Anticommutation bounds for the Kitaev model in a field on a trivalent cage of 1 triangle, 3 quadrilaterals and 3 pentagons

With Pauli matrices X, Y, Z on 10 sites, H is the sum of
XᵢXⱼ on i–j = 1–6, 2–8, 3–9, 4–5, 7–10
3YᵢYⱼ on i–j = 1–5, 2–3, 4–10, 6–7, 8–9
ZᵢZⱼ on i–j = 1–2, 3–4, 5–6, 7–8, 9–10
−Zᵢ on every site
Bound its lowest eigenvalue E₀.

Bounds, including those on the stars' eigenvalues, are rounded outwards (lower ones down, upper ones up). Percentages come from the printed bounds.

The 25 terms alone give E₀ ≥ −20×1 − 5×3 = −35. If strings P anticommute in pairs, (Σ cP)² = Σ c². Split H into such groups, and add up their minima:
  X₁X₆ + 3Y₁Y₅ − Z₁ ≥ −√11
  X₂X₈ + 3Y₈Y₉ − Z₈ ≥ −√11
  X₃X₉ + 3Y₂Y₃ − Z₃ ≥ −√11
  X₄X₅ + 3Y₄Y₁₀ − Z₄ ≥ −√11
  X₇X₁₀ + 3Y₆Y₇ + Z₇Z₈ ≥ −√11
  the 10 terms left, one by one, ≥ −10
So E₀ ≥ −5×√11 − 10×1 ≥ −26.584.

Halving some terms between two groups does better:
  0.5X₁X₆ + 1.5Y₁Y₅ + Z₁Z₂ ≥ −√3.5
  0.5X₁X₆ + 1.5Y₆Y₇ − Z₆ ≥ −√3.5
  0.5X₂X₈ + 1.5Y₂Y₃ − Z₂ ≥ −√3.5
  0.5X₂X₈ + 1.5Y₈Y₉ − Z₈ ≥ −√3.5
  0.5X₃X₉ + 1.5Y₂Y₃ + Z₃Z₄ ≥ −√3.5
  0.5X₃X₉ + 1.5Y₈Y₉ − Z₉ ≥ −√3.5
  0.5X₄X₅ + 1.5Y₁Y₅ − Z₅ ≥ −√3.5
  0.5X₄X₅ + 1.5Y₄Y₁₀ − Z₄ ≥ −√3.5
  0.5X₇X₁₀ + 1.5Y₄Y₁₀ − Z₁₀ ≥ −√3.5
  0.5X₇X₁₀ + 1.5Y₆Y₇ + Z₇Z₈ ≥ −√3.5
  the 5 terms left, one by one, ≥ −5
So E₀ ≥ −10×√3.5 − 5×1 ≥ −23.709.

Or split H into stars, each with the field on a site and half of each of its bonds. Their lowest eigenvalues are at least −2.18 for {1…10}, so E₀ ≥ −21.8.

From above, take a stabilizer state with Y₁Y₅ = Y₂Y₃ = Y₄Y₁₀ = Y₆Y₇ = Y₈Y₉ = −1. The other 20 terms average 0, as each anticommutes with one of these (X₁X₆ with Y₁Y₅, X₂X₈ with Y₂Y₃, X₃X₉ with Y₂Y₃, X₄X₅ with Y₁Y₅, X₇X₁₀ with Y₄Y₁₀, Z₁Z₂ with Y₁Y₅, Z₃Z₄ with Y₂Y₃, Z₅Z₆ with Y₁Y₅, …). So E₀ ≤ −5×3 = −15.

Diagonalization certifies −17.77752 ≤ E₀ ≤ −17.77751. Relative to that upper bound, the groups are 33% off, the stars 23% and the stabilizer state 16%. A moment bound minimizes ⟨H⟩ requiring only ⟨O†O⟩ ≥ 0, for O in the span of 1 and:
  the 30 single Paulis (97 moments after symmetry): E₀ ≥ −25.024, 41% off
  the 25 terms, knowing only which anticommute (Lovász): E₀ ≥ −21.795, 23% off
  the terms, with their true products (260 moments): E₀ ≥ −18.336, 3.1% off
  + all strings on a site or bond (1326 moments, 1 s): E₀ ≥ −18.019, 1.4% off
  + products of touching terms (1952 moments, 3 s): E₀ ≥ −17.848, 0.40% off

Uncertified means of each type of term:
term | Lovász | last relaxation | a ground state
XX | −0.229 | −0.248 | −0.213
YY | −0.688 | −0.870 | −0.881
ZZ | −0.688 | −0.023 | 0.016
Z | 0.688 | 0.344 | 0.359